The saturation field of the Hubbard model with exchange on a chain with triangles, hexagons and five sites per cell

Spin-½ electrons move on an infinite one-dimensional lattice with sites A, B, C, D and E in each cell. Each cell's bonds, with the far end's cell offset in brackets, are of four types:
  α: A–B, B–C
  β: A–C
  γ: B–D, B–E
  δ: C–D(1), E–A(1)
Coordination numbers are 3 for A and C, 4 for B, and 2 for D and E.

  H = Σ_bonds [−t T_ij + J S_i·S_j] + Σ_sites U d_i,

with T_ij = Σ_σ (c†_iσ c_jσ + h.c.), n_i = n_i↑ + n_i↓, d_i = n_i↑ n_i↓ and S_i the spin at i. Here t = 1, J = 0.5 and U = 5. There is n = 1 electron per site. A field adds −ω times the total Sᶻ. What is the least ω = ω_c at which the state with all spins up is a ground state?

Bounds are rounded outwards (lower ones down, upper ones up), and Lanczos's values of Δ up. Percentages come from the printed bounds.

A lower bound on ω_c. The polarized state cannot hop, and is an eigenstate of H with energy 0.175 per site. If one flipped spin changes H by Δ, a dilute gas of them wins for ω < −Δ. Apply −S⁻_A + 3 S⁻_B − S⁻_C − S⁻_D − S⁻_E, summed over the cells R with phase exp(ikR) at k = π. Lanczos's recursion from this state has the diagonal elements −18/13, ≈4.3223, ≈4.2913, ≈4.2120, ≈4.0067 and squared couplings 1873/169, ≈7.9745, ≈7.9129, ≈7.1316. Numbers marked ≈ are rounded from exact fractions, which the later steps use. Two vectors give Δ ≤ −2.9158, and further ones −3.1241, −3.1622 and −3.1693.
A larger basis has every configuration, up to translation, that H reaches in a few steps from a flip within one site. With 145 of them, the lowest Δ is about −2.896 at k = 0, −2.939 at π/6, −3.017 at π/3, −3.086 at π/2, −3.135 at 2π/3, −3.162 at 5π/6 and −3.171 at π. At k = π the proved bounds are:
steps | configurations | ω_c is at least
1 | 19 | 2.9562
2 | 41 | 3.1342
3 | 65 | 3.1678
4 | 85 | 3.1703
6 | 125 | 3.1707
Going on to 245 configurations adds nothing at this precision.
The flip can also fall apart. A hole at k = π changes H by at most −2.6891, and a distant down electron at k = 0 by at most 1.6793, so ω_c ≥ 1.0098, which is no better.

An upper bound. Spread the terms of one cell of H − ωSᶻ − μ Σ n_i over equivalent places in a cluster operator h, or in several (I, II, …). The whole is then a positive sum of symmetric copies of these, so if all spins up is lowest in each, it is an exact ground state. The table has the least ω for which this was proved, with each type of term's total shared equally and with the shares optimized. In equal sharing, each of several clusters counts once for every symmetric copy that it has per cell. The equivalent sites are A ~ C and D ~ E. Sites are named by position, so B1 is site B of cell 1.
row | sites | bonds | equal weights | optimized | excess over 3.1707 | seconds
(a) | A0 B0; A0 C0; B0 D0; C0 D1 | 1α; 1β; 1γ; 1δ | 6.205 | 5.006 | 58% | 0.1
(b) | A0 B0 C0; B0 E0 A1 | 2α 1β; 1γ 1δ | 6.192 | 3.850 | 21% | 0.1
(c) | A0 B0 C0 D0; A0 B0 C0 D1 | 2α 1β 1γ; 2α 1β 1δ | 5.562 | 3.707 | 17% | 0.3
(d) | A0 B0 C0 D1; A0 C0 B1 D1 | 2α 1β 1δ; 1β 1γ 1δ | 5.277 | 3.721 | 17% | 0.5
(e) | A0 B0 C0 E0 D1 | 2α 1β 1γ 1δ | 4.077 | 3.596 | 13% | 0.3
(f) | A0 B0 C0 B1 D1 | 2α 1β 1γ 1δ | 3.907 | 3.577 | 13% | 0.3
(g) | A0 B0 C0 D0 E0 D1 | 2α 1β 2γ 1δ | 4.677 | 3.456 | 9.0% | 0.8
(h) | B0 E0 A1 B1 C1 D2 | 2α 1β 1γ 2δ | 5.149 | 3.557 | 12% | 1
(i) | A0 B0 C0 E0 A1 B1 D1 | 3α 1β 2γ 2δ | 3.766 | 3.359 | 5.9% | 3
(j) | E0 A1 B1 C1 D1 E1 D2 | 2α 1β 2γ 2δ | 3.590 | 3.400 | 7.2% | 2

Row (b), with sites numbered from 1 as listed, has bonds α 12 23, β 13 in I and γ 12, δ 23 in II. At ω = 3.85 and μ = 2.06, take
  h on I = −2(T_12 + T_23)/2 − T_13 + (S_1·S_2 + S_2·S_3)/2 + 0.5 S_1·S_3 + 7.416(d_1 + d_3)/2 + 3.077 d_2 − 3.492(n_1 + n_3)/2 − 2.048 n_2 − 4.763(Sᶻ_1 + Sᶻ_3)/2 − 1.865 Sᶻ_2.
  h on II = −2 T_12 − 2 T_23 + S_1·S_2 + S_2·S_3 + 2.584 d_3 + 1.923 d_1 + 10 d_2 − 0.628 n_3 − 0.012 n_1 − 4.12 n_2 − 2.937 Sᶻ_3 − 1.985 Sᶻ_1 − 7.7 Sᶻ_2.
All spins up has −8.479 and −10.571. With Sᶻ lower by ½, 1, 3/2, … the lowest levels exceed that by about 0.39, 0.0003, 1.24, 2.18, 4.89, 6.63 on I; 0.0002, 0.0005, 1.04, 1.93, 9.06, 12.62 on II. So ω_c ≤ 3.85.

Row (e) has bonds α 12 23, β 13, γ 24, δ 35. At ω = 3.6 and μ = 2.687, take
  h = −0.547 T_12 − 1.453 T_23 − T_13 − 2 T_24 − 2 T_35 + 0.85 S_1·S_2 + 0.15 S_2·S_3 + 0.5 S_1·S_3 + S_2·S_4 + S_3·S_5 − 0.482 d_1 + 10.482 d_3 + 5 d_2 + 8.312 d_4 + 1.688 d_5 + 0.399 n_1 − 5.773 n_3 − 2.687 n_2 − 4.271 n_4 − 1.103 n_5 − 2.117 Sᶻ_1 − 5.083 Sᶻ_3 − 3.6 Sᶻ_2 − 4.241 Sᶻ_4 − 2.959 Sᶻ_5.
All spins up has −21.56. The levels exceed that by about 0.09, 0.004, 0.32, 0.68, 1.72, 3.08, 7.70, 9.73, 15.06, 18.00. So ω_c ≤ 3.6. The table's 3.596 has a separate certificate, not shown, with less rounded coefficients.

Row (g) has bonds α 12 23, β 13, γ 24 25, δ 36. At ω = 3.46 and μ = 2.388, take
  h = −0.549 T_12 − 1.451 T_23 − T_13 − 2(T_24 + T_25)/2 − 2 T_36 + 0.869 S_1·S_2 + 0.131 S_2·S_3 + 0.5 S_1·S_3 + (S_2·S_4 + S_2·S_5)/2 + S_3·S_6 + 0.013 d_1 + 9.987 d_3 + 5 d_2 + 7.718(d_4 + d_5)/2 + 2.282 d_6 + 0.459 n_1 − 5.235 n_3 − 2.388 n_2 − 3.725(n_4 + n_5)/2 − 1.051 n_6 − 2.034 Sᶻ_1 − 4.886 Sᶻ_3 − 3.46 Sᶻ_2 − 3.923(Sᶻ_4 + Sᶻ_5)/2 − 2.997 Sᶻ_6.
All spins up has −19.715. The levels exceed that by about 0.002, 0.004, 0.13, 0.60, 1.28, 2.33, 2.98, 4.11, 7.29, 9.25, 14.86, 17.30. So ω_c ≤ 3.46. The table's 3.456 has a separate certificate.

Row (i) is best, and equal weights reach only 3.59. Result: 3.1707 ≤ ω_c ≤ 3.359. So no larger complex can lie more than 0.1883 per flip below the best of the trial states. The upper bound comes from row (i), by a separate certificate that is not shown.